# Bounds from the two-particle reduced Hamiltonian: 5 electrons in 4 orbitals of O=CHO···H···SiH₃ with H1 1.20 Å from O2 and 1.69 Å from Si

The reacting complex O=CHO···H···SiH₃, with H1 1.20 Å from O2 and 1.69 Å from Si, in a straight line. We keep 5 electrons in 4 localized ROHF/6-31G* orbitals of the doublet, and freeze the other 36. Filled in the mean field: 1 = sp(O2), 2 = σ(H1–O2). Half filled: 3 = sp(O2) − sp(Si). Empty: 4 = σ*(O2–H1–Si).

H = Σ h_pq E_pq + ½ Σ (pq|rs) (E_pq E_rs − δ_qr E_ps), where E_pq = a†_p↑ a_q↑ + a†_p↓ a_q↓. It is defined by these rounded integrals, in units of 5 millihartree, with h_pq = h_qp and (pq|rs) = (qp|rs) = (rs|pq). Any others are zero.
h11 = −622, h22 = −564, h33 = −365, h44 = −316, h12 = −51, h13 = −1, h14 = −25, h23 = −79, h24 = −19, h34 = −99
(11|11) = 177, (11|22) = 108, (11|33) = 72, (11|44) = 80, (22|22) = 129, (22|33) = 86, (22|44) = 108, (33|33) = 82, (33|44) = 83, (44|44) = 108
(12|12) = 9, (13|13) = 6, (14|14) = 4, (23|23) = 23, (24|24) = 24, (34|34) = 18
(11|12) = 4, (11|13) = −8, (11|14) = 6, (11|23) = 34, (11|24) = 19, (11|34) = 31, (22|12) = 10, (22|13) = 5, (22|14) = 8, (22|23) = 19, (22|24) = −5, (22|34) = 28, (33|12) = 2, (33|13) = 4, (33|14) = 3, (33|23) = −2, (33|24) = −2, (33|34) = 5, (44|12) = 5, (44|13) = 5, (44|14) = 6, (44|24) = −17, (44|34) = 16
(12|13) = 6, (12|14) = 6, (12|23) = 3, (12|24) = 1, (12|34) = 3, (13|14) = 4, (13|23) = −3, (13|24) = −2, (13|34) = −1, (14|23) = 2, (14|34) = 3, (23|24) = 15, (23|34) = 13

Proved bounds are rounded outwards, and the gaps between them come from the printed numbers. Means, estimates and other approximate numbers below are rounded one at a time, so a list of them can miss its exact total in the last digit, and one that shows as zero may just be small. The bounds and gains that are used to compare choices come from unrounded coefficients, so a proof with rounded ones can differ from them. Choices that are combined are tuned again together, so their gains do not simply add.

The aim is to bound the lowest energy E of 5 electrons from below, with a proof that diagonalizes only a two-particle matrix.

## A trial state

H is small enough to diagonalize numerically, so we use the ground state and its energy to choose a short trial state, allowing up to nine configurations and 36 determinants in all. For an upper bound, mix these configurations, where |22↑0⟩ means a†_1↑ a†_1↓ a†_2↑ a†_2↓ a†_3↑ acting on the vacuum, and so on:
φ1 = |22↑0⟩
φ2 = |20↑2⟩
φ3 = |2↑↑↓⟩ − 2|2↑↓↑⟩ + |2↓↑↑⟩
φ4 = |202↑⟩
The determinant |22↑0⟩ has the energy −2·622 − 2·564 − 365 + 177 + 129 + 4·108 + 2·72 + 2·86 − 2·9 − 6 − 23 = −1730. By the Slater–Condon rules, the lower triangle of ⟨φi|H + 1730|φj⟩ is
φ1: 0
φ2: 24, 372
φ3: −39, 39, 1155
φ4: −15, 20, 57, 279
Take ψ = 100 φ1 − 7 φ2 + 3 φ3 + 5 φ4. Then ⟨ψ|H + 1730|ψ⟩ = −37730 and ⟨ψ|ψ⟩ = 10128, so E ≤ −1730 − 37730/10128 ≤ −1733.72.

## Putting every pair in the lowest pair state

Each of N particles belongs to N − 1 pairs, so H is the sum over all pairs of M/(N − 1), where M = h(1) + h(2) + (N − 1) v(1, 2) is Coleman's reduced Hamiltonian for two particles, and v is the repulsion. If M's lowest eigenvalue is m, then M − m is a sum of projectors on pair states, each of which contributes the square of an operator that removes a pair. There are N(N − 1)/2 pairs, so E ≥ N m/2.

Write s12 for the singlet pair state of orbitals 1 and 2, t12 for their triplets, and so on. The diagonal of M is 2 h_pp + (N − 1)(pp|pp) for s_pp, and h_pp + h_qq + (N − 1)((pp|qq) ± (pq|pq)) for s_pq and t_pq. All eigenvalues below include the off-diagonal elements too, and were bounded in exact arithmetic.

With N = 5 electrons, the diagonal is
s11 −536, s12 −718, s13 −675, s14 −602, s22 −612, s23 −493, s24 −352, s33 −402, s34 −277, s44 −200
t12 −790, t13 −723, t14 −634, t23 −677, t24 −544, t34 −421
Its lowest singlet and triplet eigenvalues are at least −804.44 and −809.05, so E ≥ −2.5·809.05 = −2022.625.

The same can be done with the 3 holes. The completely filled state has the energy −1258. Holes repel each other as electrons do, and their one-particle matrix is minus the Fock matrix of that state, h′_pq = −h_pq − Σ_r (2 (pq|rr) − (pr|rq)):
h′11 = −56, h′22 = −113, h′33 = −152, h′44 = −288, h′12 = 20, h′13 = −9, h′14 = −9, h′24 = 26, h′34 = −21

With N = 3 holes, the diagonal is
s11 242, s12 65, s13 −52, s14 −176, s22 32, s23 −47, s24 −137, s33 −140, s34 −238, s44 −360
t12 29, t13 −76, t14 −192, t23 −139, t24 −233, t34 −310
Its lowest singlet and triplet eigenvalues are at least −373.3 and −310.48, so E ≥ −1258 − 1.5·373.3 = −1817.95.

Holes do better, so go on with holes. The bound is still about 84.2 below the upper bound.

## Limits on how the pairs can be distributed

From now on let s12 and t12 also stand for the mean numbers of hole pairs in those states, and n1 for the mean number of holes in orbital 1. Counting pairs gives 2 n1 = 2 s11 + Σ_q (s1q + t1q), over q ≠ 1. The bound lets all 3 pairs sit in one state, which fermions can't do. None of these quantities can be negative:
- 1.5 − Σ s, summed over all singlet states, which is half the excess of the total spin squared over its least value.
- 1 − n_p + s_pp, 2 − n_p − n_q + 2 s_pq and 6 − 3 n_p − 3 n_q + 2 t_pq, from squaring the operators that add a pair of holes (the D condition).
- n_p − 2 s_pp, n_p + s_pq − t_pq and 3 n_p − 3 s_pq − t_pq, from squaring the operators that flip a spin in p, or move a particle from p to q without or with a spin matrix (the G condition).
Subtracting any positive multiples of them from H only lowers it, and changes only the diagonal of M and a constant. Subtracting x s_pq or x t_pq lowers that element by 2x, and subtracting x n_p lowers each element by x for each of its particles in p.

Optimizing all 45 quantities together shows that they could raise the bound to about −1748.82 (computed, not proved), and we look for a short proof that comes close to that. We add a few quantities at a time, and stop when the rest would close little of the gap to the upper bound.

## Round 1

The bound so far would be reached by about these numbers of pairs, after sharing out any under 0.1 among the rest:
s44 = 3
They imply n ≈ (0.00, 0.00, 0.00, 3.00), against (0.00, 0.02, 1.00, 1.98) in ψ. That puts more than two holes in orbital 4. By itself a quantity can help only if it is negative for these numbers, and it can be used most heavily if it is nearly zero in ψ. Each table has a selection of the quantities not yet subtracted. Of those that are clearly negative, it has up to seven that are most negative compared with their effect on M, and any with Σ s. Of those that are clearly positive, it has the one that is smallest in ψ. The last column is what each quantity would add alone, with the best multiples (computed, not proved).

| quantity | for these numbers | in ψ | gain |
| --- | --- | --- | --- |
| 1.5 − Σ s | −1.50 | 0.00 | 47.1 |
| 1 − n3 + s33 | 1.00 | 0.00 | 0.0 |
| n4 − 2 s44 | −3.00 | 0.01 | 60.9 |
| 2 − n1 − n4 + 2 s14 | −1.00 | 0.02 | 31.2 |
| 6 − 3 n1 − 3 n4 + 2 t14 | −3.00 | 0.05 | 55.8 |
| 2 − n2 − n4 + 2 s24 | −1.00 | 0.00 | 27.8 |
| 6 − 3 n2 − 3 n4 + 2 t24 | −3.00 | 0.01 | 57.0 |
| 2 − n3 − n4 + 2 s34 | −1.00 | 0.02 | 17.5 |

Optimizing these together, and leaving out those that add little, leads us to subtract
35.4(1.5 − Σ s) + 28.2(2 − n3 − n4 + 2 s34)

This leaves the constant 109.5 to pay, and the diagonal of M becomes
s11 312.8, s12 135.8, s13 47, s14 −77, s22 102.8, s23 52, s24 −38, s33 −12.8, s34 −223.6, s44 −232.8
t12 29, t13 −47.8, t14 −163.8, t23 −110.8, t24 −204.8, t34 −253.6
Its lowest singlet and triplet eigenvalues are at least −254.23 and −254.21, so E ≥ −1258 − 1.5·254.23 − 109.5 = −1748.845.

## Where the slack is

As we saw, all the quantities together give about −1748.82. They only change the diagonal of M. The full D, Q and G conditions, whose squares also mix different orbitals, would give about −1734.41 with the same limit on the spin (both computed, not proved).

The lower bound is at most 15.13 below the upper bound. Evaluating each nonnegative part in ψ shows where that slack lies.

| part | slack |
| --- | --- |
| 35.4(1.5 − Σ s) | 0.00 |
| 28.2(2 − n3 − n4 + 2 s34) | 0.43 |
| the pairs above the lowest eigenvalue of M | 14.69 |
| rounding of the total and of the rows above | 0.01 |

## Result

So, rounding outwards, −1748.85 ≤ E ≤ −1733.72 is proved for this Hamiltonian. The window is 15.13 wide (about 76 millihartree). Diagonalizing in floating point gives E ≈ −1734.11, which isn't part of the proof.

# The same method for 5 electrons in 4 orbitals of O=CHO···H···SiH₃ with H1 1.67 Å from O2 and 1.50 Å from Si

The reacting complex O=CHO···H···SiH₃, with H1 1.67 Å from O2 and 1.50 Å from Si, in a straight line. We keep 5 electrons in 4 localized ROHF/6-31G* orbitals of the doublet, and freeze the other 36. Filled in the mean field: 1 = sp(O2), 2 = σ(H1–Si). Half filled: 3 = p(O2). Empty: 4 = σ*(H1–Si).

H = Σ h_pq E_pq + ½ Σ (pq|rs) (E_pq E_rs − δ_qr E_ps), where E_pq = a†_p↑ a_q↑ + a†_p↓ a_q↓. It is defined by these rounded integrals, in units of 5 millihartree, with h_pq = h_qp and (pq|rs) = (qp|rs) = (rs|pq). Any others are zero.
h11 = −622, h22 = −402, h33 = −504, h44 = −237, h12 = −23, h13 = −14, h14 = 17, h23 = −46, h24 = −50, h34 = 29
(11|11) = 178, (11|22) = 59, (11|33) = 142, (11|44) = 51, (22|22) = 114, (22|33) = 62, (22|44) = 98, (33|33) = 146, (33|44) = 54, (44|44) = 94
(12|12) = 2, (13|13) = 22, (14|14) = 1, (23|23) = 8, (24|24) = 23, (34|34) = 3
(11|12) = 4, (11|13) = −1, (11|14) = −10, (11|23) = 20, (11|24) = 9, (11|34) = −15, (22|13) = 8, (22|14) = 1, (22|23) = −11, (22|24) = 20, (22|34) = −1, (33|12) = 3, (33|13) = 1, (33|14) = −7, (33|23) = 20, (33|24) = 9, (33|34) = −15, (44|13) = 7, (44|14) = 1, (44|23) = −9, (44|24) = 16
(12|13) = 5, (12|14) = −1, (12|23) = 2, (12|24) = 2, (12|34) = −1, (13|14) = −2, (13|24) = 3, (13|34) = −1, (14|23) = −2, (14|24) = −1, (14|34) = 2, (23|34) = −4, (24|34) = −4

The aim is to bound the lowest energy E of 5 electrons from below, with a proof that diagonalizes only a two-particle matrix.

## A trial state

H is small enough to diagonalize numerically, so we use the ground state and its energy to choose a short trial state, allowing up to nine configurations and 36 determinants in all. For an upper bound, mix these configurations, where |22↑0⟩ means a†_1↑ a†_1↓ a†_2↑ a†_2↓ a†_3↑ acting on the vacuum, and so on:
φ1 = |22↑0⟩
φ2 = |20↑2⟩
φ3 = |2↑↑↓⟩ − 2|2↑↓↑⟩ + |2↓↑↑⟩
φ4 = 2|↑↑2↓⟩ − |↑↓2↑⟩ − |↓↑2↑⟩
The determinant |22↑0⟩ has the energy −2·622 − 2·402 − 504 + 178 + 114 + 4·59 + 2·142 + 2·62 − 2·2 − 22 − 8 = −1650. By the Slater–Condon rules, the lower triangle of ⟨φi|H + 1650|φj⟩ is
φ1: 0
φ2: 23, 269
φ3: 12, −12, 699
φ4: −15, −9, −15, 1368
Take ψ = 100 φ1 − 9 φ2 − 2 φ3 + φ4. Then ⟨ψ|H + 1650|ψ⟩ = −23457 and ⟨ψ|ψ⟩ = 10111, so E ≤ −1650 − 23457/10111 ≤ −1652.31.

## Putting every pair in the lowest pair state

All eigenvalues below include the off-diagonal elements too, and were bounded in exact arithmetic.

With N = 5 electrons, the diagonal is
s11 −532, s12 −780, s13 −470, s14 −651, s22 −348, s23 −626, s24 −155, s33 −424, s34 −513, s44 −98
t12 −796, t13 −646, t14 −659, t23 −690, t24 −339, t34 −537
Its lowest singlet and triplet eigenvalues are at least −797.64 and −800.27, so E ≥ −2.5·800.27 = −2000.675.

The same can be done with the 3 holes. The completely filled state has the energy −1252. Holes repel each other as electrons do, and their one-particle matrix is minus the Fock matrix of that state, h′_pq = −h_pq − Σ_r (2 (pq|rr) − (pr|rq)):
h′11 = −35, h′22 = −117, h′33 = −125, h′44 = −236, h′12 = 12, h′13 = −12, h′14 = 5, h′23 = 16, h′24 = −27, h′34 = 16

With N = 3 holes, the diagonal is
s11 286, s12 −30, s13 168, s14 −167, s22 −6, s23 −102, s24 −111, s33 42, s34 −247, s44 −284
t12 −38, t13 80, t14 −171, t23 −134, t24 −203, t34 −259
Its lowest singlet and triplet eigenvalues are at least −302.3 and −260.3, so E ≥ −1252 − 1.5·302.3 = −1705.45.

Holes do better, so go on with holes. The bound is still about 53.1 below the upper bound.

## Limits on how the pairs can be distributed

From now on let s12 and t12 also stand for the mean numbers of hole pairs in those states, and n1 for the mean number of holes in orbital 1. Counting pairs gives 2 n1 = 2 s11 + Σ_q (s1q + t1q), over q ≠ 1. None of these quantities can be negative:
- 1.5 − Σ s, summed over all singlet states, which is half the excess of the total spin squared over its least value.
- 1 − n_p + s_pp, 2 − n_p − n_q + 2 s_pq and 6 − 3 n_p − 3 n_q + 2 t_pq, from squaring the operators that add a pair of holes (the D condition).
- n_p − 2 s_pp, n_p + s_pq − t_pq and 3 n_p − 3 s_pq − t_pq, from squaring the operators that flip a spin in p, or move a particle from p to q without or with a spin matrix (the G condition).
Subtracting x s_pq or x t_pq lowers that element by 2x, and subtracting x n_p lowers each element by x for each of its particles in p.

Optimizing all 45 quantities together shows that they could raise the bound to about −1671.92 (computed, not proved), and we look for a short proof that comes close to that.

## Round 1

The bound so far would be reached by about these numbers of pairs, after sharing out any under 0.1 among the rest:
s34 = 0.46, s44 = 2.54
They imply n ≈ (0.00, 0.00, 0.23, 2.77), against (0.00, 0.02, 1.00, 1.98) in ψ. That puts more than two holes in orbital 4. The last column is what each quantity would add alone, with the best multiples (computed, not proved).

| quantity | for these numbers | in ψ | gain |
| --- | --- | --- | --- |
| 1.5 − Σ s | −1.50 | 0.00 | 31.5 |
| 1 − n3 + s33 | 0.77 | 0.00 | 0.0 |
| n4 − 2 s44 | −2.31 | 0.00 | 24.9 |
| 2 − n1 − n4 + 2 s14 | −0.77 | 0.02 | 17.0 |
| 6 − 3 n1 − 3 n4 + 2 t14 | −2.31 | 0.06 | 23.1 |
| 2 − n2 − n4 + 2 s24 | −0.77 | 0.00 | 19.0 |
| 6 − 3 n2 − 3 n4 + 2 t24 | −2.31 | 0.01 | 25.0 |
| 6 − 3 n3 − 3 n4 + 2 t34 | −3.00 | 0.03 | 30.2 |

Optimizing these together, and leaving out those that add little, leads us to subtract
12.5(1.5 − Σ s) + 22.7(2 − n2 − n4 + 2 s24)

This leaves the constant 64.15 to pay, and the diagonal of M becomes
s11 311, s12 17.7, s13 193, s14 −119.3, s22 64.4, s23 −54.3, s24 −131.4, s33 67, s34 −199.3, s44 −213.6
t12 −15.3, t13 80, t14 −148.3, t23 −111.3, t24 −157.6, t34 −236.3
Its lowest singlet and triplet eigenvalues are at least −237.37 and −237.38, so E ≥ −1252 − 1.5·237.38 − 64.15 = −1672.22.

## Where the slack is

As we saw, all the quantities together give about −1671.92. They only change the diagonal of M. The full D, Q and G conditions, whose squares also mix different orbitals, would give about −1652.84 with the same limit on the spin (both computed, not proved).

The lower bound is at most 19.91 below the upper bound.

| part | slack |
| --- | --- |
| 12.5(1.5 − Σ s) | 0.00 |
| 22.7(2 − n2 − n4 + 2 s24) | 0.02 |
| the pairs above the lowest eigenvalue of M | 19.88 |
| rounding of the total and of the rows above | 0.01 |

## Result

So −1672.22 ≤ E ≤ −1652.31 is proved for this Hamiltonian. The window is 19.91 wide (about 100 millihartree). Diagonalizing in floating point gives E ≈ −1652.65, which isn't part of the proof.

# The same method for 5 electrons in 4 orbitals of O=CHO···H···SiH₃ with H1 2.26 Å from O2 and 1.47 Å from Si

The reacting complex O=CHO···H···SiH₃, with H1 2.26 Å from O2 and 1.47 Å from Si, in a straight line. We keep 5 electrons in 4 localized ROHF/6-31G* orbitals of the doublet, and freeze the other 36. Filled in the mean field: 1 = sp(O2), 2 = σ(H1–Si). Half filled: 3 = p(O2). Empty: 4 = σ*(H1–Si).

H = Σ h_pq E_pq + ½ Σ (pq|rs) (E_pq E_rs − δ_qr E_ps), where E_pq = a†_p↑ a_q↑ + a†_p↓ a_q↓. It is defined by these rounded integrals, in units of 5 millihartree, with h_pq = h_qp and (pq|rs) = (qp|rs) = (rs|pq). Any others are zero.
h11 = −599, h22 = −356, h33 = −492, h44 = −202, h12 = −7, h13 = −10, h14 = 7, h23 = −15, h24 = −41, h34 = 10
(11|11) = 178, (11|22) = 43, (11|33) = 147, (11|44) = 39, (22|22) = 117, (22|33) = 43, (22|44) = 98, (33|33) = 157, (33|44) = 38, (44|44) = 92
(13|13) = 23, (23|23) = 1, (24|24) = 23, (34|34) = 1
(11|12) = 1, (11|14) = −4, (11|23) = 7, (11|24) = 8, (11|34) = −6, (22|12) = −1, (22|13) = 5, (22|23) = −6, (22|24) = 18, (33|12) = 1, (33|14) = −3, (33|23) = 8, (33|24) = 8, (33|34) = −6, (44|12) = −1, (44|13) = 4, (44|23) = −4, (44|24) = 14, (44|34) = 1
(12|13) = 2, (13|14) = −1, (13|24) = 2, (24|34) = −2

The aim is to bound the lowest energy E of 5 electrons from below, with a proof that diagonalizes only a two-particle matrix.

## A trial state

H is small enough to diagonalize numerically, so we use the ground state and its energy to choose a short trial state, allowing up to nine configurations and 36 determinants in all. For an upper bound, mix these configurations, where |22↑0⟩ means a†_1↑ a†_1↓ a†_2↑ a†_2↓ a†_3↑ acting on the vacuum, and so on:
φ1 = |22↑0⟩
φ2 = |20↑2⟩
The determinant |22↑0⟩ has the energy −2·599 − 2·356 − 492 + 178 + 117 + 4·43 + 2·147 + 2·43 − 23 − 1 = −1579. By the Slater–Condon rules, the lower triangle of ⟨φi|H + 1579|φj⟩ is
φ1: 0
φ2: 23, 257
Take ψ = 10 φ1 − φ2. Then ⟨ψ|H + 1579|ψ⟩ = −203 and ⟨ψ|ψ⟩ = 101, so E ≤ −1579 − 203/101 ≤ −1581.00.

## Putting every pair in the lowest pair state

All eigenvalues below include the off-diagonal elements too, and were bounded in exact arithmetic.

With N = 5 electrons, the diagonal is
s11 −486, s12 −783, s13 −411, s14 −645, s22 −244, s23 −672, s24 −74, s33 −356, s34 −538, s44 −36
t12 −783, t13 −595, t14 −645, t23 −680, t24 −258, t34 −546
Its lowest singlet and triplet eigenvalues are at least −786.37 and −785.14, so E ≥ −2.5·786.37 = −1965.925.

The same can be done with the 3 holes. The completely filled state has the energy −1218. Holes repel each other as electrons do, and their one-particle matrix is minus the Fock matrix of that state, h′_pq = −h_pq − Σ_r (2 (pq|rr) − (pr|rq)):
h′11 = −14, h′22 = −105, h′33 = −96, h′44 = −216, h′12 = 7, h′13 = −8, h′14 = 3, h′23 = 7, h′24 = −23, h′34 = 6

With N = 3 holes, the diagonal is
s11 328, s12 −33, s13 230, s14 −152, s22 24, s23 −113, s24 −79, s33 122, s34 −234, s44 −248
t12 −33, t13 138, t14 −152, t23 −117, t24 −171, t34 −238
Its lowest singlet and triplet eigenvalues are at least −260.75 and −238.61, so E ≥ −1218 − 1.5·260.75 = −1609.125.

Holes do better, so go on with holes. The bound is still about 28.1 below the upper bound.

## Limits on how the pairs can be distributed

From now on let s12 and t12 also stand for the mean numbers of hole pairs in those states, and n1 for the mean number of holes in orbital 1. Counting pairs gives 2 n1 = 2 s11 + Σ_q (s1q + t1q), over q ≠ 1. None of these quantities can be negative:
- 1.5 − Σ s, summed over all singlet states, which is half the excess of the total spin squared over its least value.
- 1 − n_p + s_pp, 2 − n_p − n_q + 2 s_pq and 6 − 3 n_p − 3 n_q + 2 t_pq, from squaring the operators that add a pair of holes (the D condition).
- n_p − 2 s_pp, n_p + s_pq − t_pq and 3 n_p − 3 s_pq − t_pq, from squaring the operators that flip a spin in p, or move a particle from p to q without or with a spin matrix (the G condition).
Subtracting x s_pq or x t_pq lowers that element by 2x, and subtracting x n_p lowers each element by x for each of its particles in p.

Optimizing all 45 quantities together shows that they could raise the bound to about −1591.08 (computed, not proved), and we look for a short proof that comes close to that.

## Round 1

The bound so far would be reached by about these numbers of pairs, after sharing out any under 0.1 among the rest:
s34 = 0.47, s44 = 2.53
They imply n ≈ (0.00, 0.00, 0.24, 2.77), against (0.00, 0.02, 1.00, 1.98) in ψ. That puts more than two holes in orbital 4. The last column is what each quantity would add alone, with the best multiples (computed, not proved).

| quantity | for these numbers | in ψ | gain |
| --- | --- | --- | --- |
| 1.5 − Σ s | −1.50 | 0.00 | 16.6 |
| 1 − n3 + s33 | 0.77 | 0.00 | 0.0 |
| n4 − 2 s44 | −2.30 | 0.00 | 12.4 |
| 2 − n1 − n4 + 2 s14 | −0.77 | 0.02 | 11.0 |
| 6 − 3 n1 − 3 n4 + 2 t14 | −2.30 | 0.06 | 11.7 |
| 2 − n2 − n4 + 2 s24 | −0.77 | 0.00 | 12.2 |
| 6 − 3 n2 − 3 n4 + 2 t24 | −2.30 | 0.00 | 12.6 |
| 6 − 3 n3 − 3 n4 + 2 t34 | −3.00 | 0.03 | 16.0 |

Optimizing these together, and leaving out those that add little, leads us to subtract
6(1.5 − Σ s) + 4.4(6 − 3 n2 − 3 n4 + 2 t24)

This leaves the constant 35.4 to pay, and the diagonal of M becomes
s11 340, s12 −7.8, s13 242, s14 −126.8, s22 62.4, s23 −87.8, s24 −40.6, s33 134, s34 −208.8, s44 −209.6
t12 −19.8, t13 138, t14 −138.8, t23 −103.8, t24 −162.2, t34 −224.8
Its lowest singlet and triplet eigenvalues are at least −225.4 and −225.42, so E ≥ −1218 − 1.5·225.42 − 35.4 = −1591.53.

## Where the slack is

As we saw, all the quantities together give about −1591.08. They only change the diagonal of M. The full D, Q and G conditions, whose squares also mix different orbitals, would give about −1581.15 with the same limit on the spin (both computed, not proved).

The lower bound is at most 10.53 below the upper bound.

| part | slack |
| --- | --- |
| 6(1.5 − Σ s) | 0.00 |
| 4.4(6 − 3 n2 − 3 n4 + 2 t24) | 0.00 |
| the pairs above the lowest eigenvalue of M | 10.52 |
| rounding of the total and of the rows above | 0.01 |

## Result

So −1591.53 ≤ E ≤ −1581.00 is proved for this Hamiltonian. The window is 10.53 wide (about 53 millihartree). Diagonalizing in floating point gives E ≈ −1581.14, which isn't part of the proof.